Consistent marginals for the spin-(1, ½) XXZ comb with single-ion anisotropy

Each cell n ∈ ℤ has spins aₙ and bₙ of lengths 1 and ½ (ħ = 1), and

H = Σₙ [aˣₙaˣₙ₊₁ + aʸₙaʸₙ₊₁ + 0.25 (aᶻₙaᶻₙ₊₁ + aᶻₙbᶻₙ) + aˣₙbˣₙ + aʸₙbʸₙ + 0.5 (aᶻₙ)²].

Bound the ground-state energy per cell, e, by requiring a cluster's density matrix to look translation invariant.

Gaps and percentages come from the printed, rounded numbers, unless stated otherwise.

On the consecutive sites a₁, b₁, a₂, b₂, a₃ (written a₁…a₃), sharing each term equally among its copies gives

K = (1/2) (aˣ₁aˣ₂ + aʸ₁aʸ₂ + aˣ₂aˣ₃ + aʸ₂aʸ₃ + aˣ₁bˣ₁ + aʸ₁bʸ₁ + aˣ₂bˣ₂ + aʸ₂bʸ₂) + (1/8) (aᶻ₁aᶻ₂ + aᶻ₂aᶻ₃ + aᶻ₁bᶻ₁ + aᶻ₂bᶻ₂) + (1/6) [(aᶻ₁)² + (aᶻ₂)² + (aᶻ₃)²],

whose translates add up to H. The lowest sectors of K begin at −1.6331 for total Sᶻ = 0 (26 states), −1.509 for ±1 (22) and −1.095 for ±2 (13). So e ≥ −1.6331 (bounds are verified and rounded outwards). Averaged over translations, the true state has the same reduced density matrix (marginal) on a₁b₁a₂ and a₂b₂a₃, and minimizing ⟨K⟩ under that condition raises the bound to −1.5668. To see what matters, each row below requires one more operator to have the same mean on all its copies in the cluster. Each was picked for its gain and simplicity, from up to 13 tried at that step.

operator | copies' means in the previous optimal density matrix | e ≥ | part of the full gain so far | lost if only this row is dropped (from unrounded values)
aˣₙbˣₙ(aᶻₙ₊₁)² + aʸₙbʸₙ(aᶻₙ₊₁)² | −0.32, −0.18 | −1.5987 | 52% | 11%
bˣₙaˣₙ₊₁ + bʸₙaʸₙ₊₁ | 0.47, 0.56 | −1.5840 | 74% | 21%
{bₙ·aₙ, aₙ·aₙ₊₁} (anticommutator) | 1.38, 1.76 | −1.5765 | 85% | 11%
(aᶻₙ)²(aᶻₙ₊₁)² | 0.203, 0.229 | −1.5751 | 87% | 8%
aˣₙaˣₙ₊₁ + aʸₙaʸₙ₊₁ | −1.131, −1.105 | −1.5737 | 90% | 7%
aˣₙbˣₙ + aʸₙbʸₙ | −0.622, −0.601 | −1.5704 | 95% | 4%
(aᶻₙ)² | 0.462, 0.442, 0.447 | −1.56941 | 96% | 1%

The multipliers of these conditions add terms that cancel between translates. Rounded, they give the certificate

K′ = 0.15 (aˣ₁aˣ₂ + aʸ₁aʸ₂) + 0.85 (aˣ₂aˣ₃ + aʸ₂aʸ₃) + 0.125 aᶻ₁aᶻ₂ + 0.125 aᶻ₂aᶻ₃ + 0.25 (aˣ₁bˣ₁ + aʸ₁bʸ₁) + 0.75 (aˣ₂bˣ₂ + aʸ₂bʸ₂) + 0.125 aᶻ₁bᶻ₁ + 0.125 aᶻ₂bᶻ₂ + 0.25 (aᶻ₁)² + 0.25 (aᶻ₃)² − 0.95 [aˣ₁bˣ₁(aᶻ₂)² + aʸ₁bʸ₁(aᶻ₂)²] + 0.95 [aˣ₂bˣ₂(aᶻ₃)² + aʸ₂bʸ₂(aᶻ₃)²] − 0.3 (bˣ₁aˣ₂ + bʸ₁aʸ₂) + 0.3 (bˣ₂aˣ₃ + bʸ₂aʸ₃) − 0.1 {b₁·a₁, a₁·a₂} + 0.1 {b₂·a₂, a₂·a₃} − 0.4 (aᶻ₁)²(aᶻ₂)² + 0.4 (aᶻ₂)²(aᶻ₃)².

The lowest sectors of K′ begin at −1.57142 for total Sᶻ = 0, −1.569 for ±1 and −1.361 for ±2. So e ≥ −1.5715. The last row's −1.56941 uses the multipliers before rounding, and the full −1.5668 uses all the conditions, in separate certificates.

Matrix-product states of bond dimension χ give e ≤ −1.450 (χ = 2), −1.471 (χ = 4), −1.475 (χ = 8) and −1.476 (χ = 32). The best product state found has −1.262, so the correlation energy is about 0.214. The table's three lower bounds impose no condition, equal means for the terms of H, and equal marginals. The gap from the third to −1.476 is given relative to the correlation energy.

best cluster tried of each length | states | no condition | terms of H | marginals | gap | time
a₁b₁a₂ | 18 | −1.749 | −1.745 | −1.745 | 126% | 0.4 s
a₁…b₂ | 36 | −1.745 | −1.745 | −1.745 | 126% | 0.06 s
a₁…a₃ | 108 | −1.6331 | −1.590 | −1.5668 | 42% | 0.1 s
a₁…b₃ | 216 | −1.579 | −1.562 | −1.544 | 32% | 0.3 s
a₁…a₄ | 648 | −1.564 | −1.533 | −1.523 | 22% | 2 s

Hence −1.523 ≤ e ≤ −1.476. The lower bound comes from the marginals on a₁…a₄, by a separate certificate that is not printed. On a₁…a₄, operators outside H close 18% of the gap left at −1.533.

uncertified mean (a selection) | optimum on 5 spins | on 7 | trial state
aˣₙaˣₙ₊₁ + aʸₙaʸₙ₊₁ | −1.116 | −1.070 | −1.039
aᶻₙaᶻₙ₊₁ | −0.140 | −0.136 | −0.128
aˣₙbˣₙ + aʸₙbʸₙ | −0.609 | −0.616 | −0.604
aᶻₙbᶻₙ | −0.116 | −0.129 | −0.118
(aᶻₙ)² | 0.445 | 0.457 | 0.456
aˣₙbˣₙ(aᶻₙ₊₁)² + aʸₙbʸₙ(aᶻₙ₊₁)² | −0.262 | −0.276 | −0.270
bˣₙaˣₙ₊₁ + bʸₙaʸₙ₊₁ | 0.528 | 0.493 | 0.476
{bₙ·aₙ, aₙ·aₙ₊₁} | 1.576 | 1.540 | 1.435

The optimum has entropy 0.63 bits on a₁…a₃ but 1.68 on a₁b₁a₂, a drop that no translation-invariant state can have. On a₁…a₄ the drop is 0.80 bits.

With coefficient g on O = (aᶻₙ)², equal marginals within a₁…b₃ and freshly optimized trial states with χ ≤ 16 give:

g | e ≥ | e ≤ | product state | gap | ⟨O⟩ at the optimum | in the trial state
0.25 | −1.663 | −1.593 | −1.378 | 33% | 0.485 | 0.482
0.5 | −1.544 | −1.475 | −1.262 | 32% | 0.460 | 0.456
0.75 | −1.433 | −1.365 | −1.153 | 32% | 0.431 | 0.431
1 | −1.328 | −1.260 | −1.050 | 32% | 0.405 | 0.405
1.5 | −1.138 | −1.070 | −0.862 | 33% | 0.357 | 0.355